Building the Kantorovich potential of four dipoles on 10 sites of a kagome lattice

A finite lattice model has four dipoles, at most one per site. Along two unit vectors at 60°, the sites are A (3,0), B (1,1), C (3,1), D (0,2), E (3,2), F (4,2), G (1,3), H (3,3), J (1,4), K (2,4):

      A
   B   C
  D     E F
     G   H
      J K

The dipolar pair energy 216/r³ is rounded to w = 216, 42, 27, 12, 8, 5, 5, 3 at squared distances r² = 1, 3, 4, 7, 9, 12, 13, 16. The mean occupations are ρ = A 0.3, B 0.3, C 0.5, D 0.25, E 0.55, F 0.35, G 0.55, H 0.45, J 0.4, K 0.35. A plan is a mixture of configurations (lists of occupied sites) with these means, and V is the least mean repulsion of any plan. No quantum state with these occupations has less.

The pair energies are
   B   C   D   E   F  G   H   J   K
A 42 216  12  27  12 12   8   5   5
B     27 216  12   5 27   5   8   5
C         12 216  42 27  27  12  12
D              8   3 42   5  12   5
E                216 42 216  27  42
F                    12 216  12  27
G                        27 216  42
H                            42 216
J                               216

Given any potential u on the sites, call a configuration's repulsion minus its sum of u its net energy. If c is the lowest of the 210 net energies, averaging gives V ≥ c + Σ u_i ρ_i. Start from the potential of ρ less the one unit of charge nearest the site (its own first), rounded: u = A 40, B 40, C 137, D 28, E 246, F 123, G 88, H 202, J 116, K 109. The lowest is BCHJ, with c = 121 − 40 − 137 − 202 − 116 = −374, so V ≥ −374 + 501.7 = 127.7.

If every lowest configuration has at most k dipoles in a set S, but ρ(S) > k, raising u on S by δ gains δ(ρ(S) − k), until a fuller configuration ties. Each step scans many sets for an S with a large gain. It lists the configurations that are lowest, then one that ties with them soonest and its present net energy.
1. S = EFGH has ρ = 1.9 but gets 1 from BCHJ. BCGH has 2 there, at 140 − 40 − 137 − 88 − 202 = −327, so δ = 47. Now u = (40, 40, 137, 28, 293, 170, 135, 249, 116, 109), c = −421, V ≥ 170.
2. S = CEF has ρ = 1.4 but gets 1 from BCGH, BCHJ. CFGK has 2 there, at 162 − 137 − 170 − 135 − 109 = −389, so δ = 32. Now u = (40, 40, 169, 28, 325, 202, 135, 249, 116, 109), c = −453, V ≥ 182.8.
3. S = EFH has ρ = 1.35 but gets 1 from BCGH, BCHJ, CFGK. BEGH has 2 there, at 329 − 40 − 325 − 135 − 249 = −420, so δ = 33. Now u = (40, 40, 169, 28, 358, 235, 135, 282, 116, 109), c = −486, V ≥ 194.35.
4. S = CE has ρ = 1.05 but gets 1 from BCGH, BCHJ, BEGH, BEHJ, CFGK. CEGK has 2 there, at 381 − 169 − 358 − 135 − 109 = −390, so δ = 96. Now u = (40, 40, 265, 28, 454, 235, 135, 282, 116, 109), c = −582, V ≥ 199.15.
5. S = ABDF has ρ = 1.2 but gets at most 1 from BCGH, BCHJ, BEGH, BEHJ, CEGK, CFGK. BEFJ has 2 there, at 280 − 40 − 454 − 235 − 116 = −565, so δ = 17. Now u = (57, 57, 265, 45, 454, 252, 135, 282, 116, 109), c = −599, V ≥ 202.55.
6. S = ABDK has ρ = 1.2 but gets 1 from BCGH, BCHJ, BEFJ, BEGH, BEHJ, CFGK. AEGK has 2 there, at 170 − 57 − 454 − 135 − 109 = −585, so δ = 14. Now u = (71, 71, 265, 59, 454, 252, 135, 282, 116, 123), c = −613, V ≥ 205.35.
7. S = ACEFH has ρ = 2.15 but gets at most 2 from AEGK, BCGH, BCHJ, BEFJ, BEGH, BEGK, BEHJ, CFGK. AEGH has 3 there, at 332 − 71 − 454 − 135 − 282 = −610, so δ = 3. Now u = (74, 71, 268, 59, 457, 255, 135, 285, 116, 123), c = −619, V ≥ 205.8.
8. S = CE has ρ = 1.05 but gets 1 from AEGH, AEGK, BCGH, BCHJ, BEFJ, BEGH, BEHJ, CFGK. CDEJ has 2 there, at 287 − 268 − 59 − 457 − 116 = −613, so δ = 6. Now u = (74, 71, 274, 59, 463, 255, 135, 285, 116, 123), c = −625, V ≥ 206.1.
9. S = ADFHJK has ρ = 2.1 but gets at most 2 from AEGH, AEGK, BCGH, BCHJ, BEFJ, BEGH, BEHJ, CDEJ, CFGK. CDHJ has 3 there, at 110 − 274 − 59 − 285 − 116 = −624, so δ = 1. Now u = (75, 71, 274, 60, 463, 256, 135, 286, 117, 124), c = −627, V ≥ 206.2.
10. S = BDG has ρ = 1.1 but gets 1 from AEGH, AEGK, BCHJ, BEFJ, BEHJ, CDEJ, CDHJ, CFGK. BCGH has 2 there, at 140 − 71 − 274 − 135 − 286 = −626, so δ = 1. Now u = (75, 72, 274, 61, 463, 256, 136, 286, 117, 124), c = −628, V ≥ 206.3.
11. S = ABCDEFHK has ρ = 3.05 but gets 3 from AEGH, AEGK, BCGH, BCHJ, BEFJ, BEGH, BEHJ, CDEJ, CDHJ, CFGK. CDEK has 4 there, at 295 − 274 − 61 − 463 − 124 = −627, so δ = 1. Now u = (76, 73, 275, 62, 464, 257, 136, 287, 117, 125), c = −631, V ≥ 206.35.

The lowest configurations can now be mixed into ρ, and such a plan attains the bound:
probability | configuration | repulsion | sum of u
0.2 | BEFJ | 12 + 5 + 8 + 216 + 27 + 12 = 280 | 911
0.2 | CDHJ | 12 + 27 + 12 + 5 + 12 + 42 = 110 | 741
0.15 | AEGH | 27 + 12 + 8 + 42 + 216 + 27 = 332 | 963
0.15 | AEGK | 27 + 12 + 5 + 42 + 42 + 42 = 170 | 801
0.15 | CFGK | 42 + 27 + 12 + 12 + 27 + 42 = 162 | 793
0.1 | BCGH | 27 + 27 + 5 + 27 + 27 + 27 = 140 | 771
0.05 | CDEK | 12 + 216 + 12 + 8 + 5 + 42 = 295 | 926
Hence V = 0.2·280 + 0.2·110 + 0.15·332 + 0.15·170 + 0.15·162 + 0.1·140 + 0.05·295 = 206.35, which is 262.78 below the mean field, Σ_{i<j} w_ij ρ_i ρ_j ≈ 469.13. Relative to that 262.78, the gap was 30% initially, 4.6% after step 3, 0.38% after step 6, 0.057% after step 9 and 0.019% after step 10.

A state with this density exceeds V by its mean net energy above c. The next configurations are ADEJ (3 above), ADEK (3 above), BEGK (3 above), BCEJ (4 above), BCEK (8 above) and DEFJ (9 above). So any state with this density, quantum or classical, whose repulsion is at most 206.65 has at least 90% of its probability on the eleven lowest ones.